Closed-form bounds for [16]annulene in the Hubbard model

The molecule is C₁₆H₁₆, with the SMILES C1=CC=CC=CC=CC=CC=CC=CC=C1. Its 16 carbons, numbered in that order, have one π orbital each, and the 16 bonds are 1–2–…–16 and 1–16. The Hamiltonian is H = −t Σ hᵢⱼ + U Σ nᵢ↑nᵢ↓, where hᵢⱼ = Σσ (c†ᵢσ cⱼσ + h.c.) hops along a bond. Here t = 1 and U = 2.4, so energies are in units of t.

We bracket E₀, the lowest energy of this finite lattice model with 16 π electrons, from the bond graph and its spectrum. Working figures are rounded, while bounds come from interval arithmetic.

Bounds are rounded outwards (lower ones down, upper ones up), and working figures to the nearest. Gaps and percentages come from the printed bounds.

The graph is bipartite, with the eight atoms 1, 3, 5, 7, 9, 11, 13 and 15 on one sublattice and eight on the other, so by Lieb's theorem the ground state has spin 0. Its adjacency matrix A has two zero eigenvalues, and the others are ±x, where y = x² solves y⁷ − 16y⁶ + 104y⁵ − 352y⁴ + 660y³ − 672y² + 336y − 64 = 0. So x = 2, 1.8478 (twice), 1.4142 (twice) and 0.7654 (twice). Dropping the repulsion gives E₀ ≥ −2Σx ≥ −20.110.

At half filling the repulsion equals 1.2Σ(nᵢ − 1)². Shared equally among each atom's bonds, it leaves 16 dimers, whose lowest states are singlets at w/2 − √(w²/4 + 4), with w the mean of 2.4/degree over the two ends.

degrees | bonds | w | energy ≥
2 and 2 | 16 | 6/5 | −1.4881

These add up to −23.8096, worse than dropping the repulsion. Give each atom all of its repulsion and half of each hop. Its d neighbours act as one orbital with hopping √d/2, so that star's lowest energy is 0.6 − √(0.36 + d). With 16 of degree 2, E₀ ≥ −16×0.9363 = −14.9808.

Langer and Mattis's bound splits H − 9.6 by spin, into two copies of Tσ + 0.6Σsᵢ(nᵢσ − ½), where Tσ is one spin's hopping and sᵢ = 2nᵢ,−σ − 1 = ±1 is conserved. With s the diagonal matrix of those signs, each is at least −½tr√(A² + 0.36 − 0.6(As + sA)). Changing sign on one sublattice reverses only the last term, so by concavity it can be dropped:
E₀ ≥ 9.6 − tr√(A² + 0.36) ≈ 9.6 − 2(2.0881 + 2×1.9428 + 2×1.5362 + 2×0.9725) − 2×0.6 = −13.5822, and the certified bound is E₀ ≥ −13.583.

For upper bounds, let the two spins fill the negative levels of −A with opposite staggered potentials ±Δ. At Δ = 0.6, with ω = √(x² + Δ²), each eigenvalue ±x contributes −x²/ω to the hopping energy and Δ/ω to the total staggered moment.

x | eigenvalues | ω | x²/ω | Δ/ω
2.0000 | 2 | 2.088 | 1.916 | 0.287
1.8478 | 4 | 1.943 | 1.757 | 0.309
1.4142 | 4 | 1.536 | 1.302 | 0.391
0.7654 | 4 | 0.973 | 0.602 | 0.617
0.0000 | 2 | 0.600 | 0.000 | 1.000

The hopping energy is −18.476, and the moment per atom is m = 0.4901. Each atom's double occupancy is (1 − mᵢ²)/4, and uneven moments only lower the total, so this spin-density wave's repulsion is at most 9.6(1 − m²) ≈ 7.294, and E₀ ≤ −11.182.

A product of singlets puts the two-electron ground state on 1–16, 2–3, 4–5, 6–7, 8–9, 10–11, 12–13 and 14–15 (1.2 − √5.44 = −1.1324 each). The other eight bonds average to zero, so E₀ ≤ −9.059.

With the spin-density wave, −13.583 ≤ E₀ ≤ −11.182, a gap of 21% of that state's binding energy from separate atoms. The ground state is also a trial state at any other U′, with energy E₀ + (U′ − 2.4)D, where D = Σ⟨nᵢ↑nᵢ↓⟩. Langer and Mattis's bound is −20.110 at U′ = 0 and −7.636 at U′ = 7, so (−7.636 + 11.182)/4.6 ≤ D ≤ (−11.182 + 20.110)/2.4. The mean double occupancy D/16 therefore lies between 0.048 and 0.233.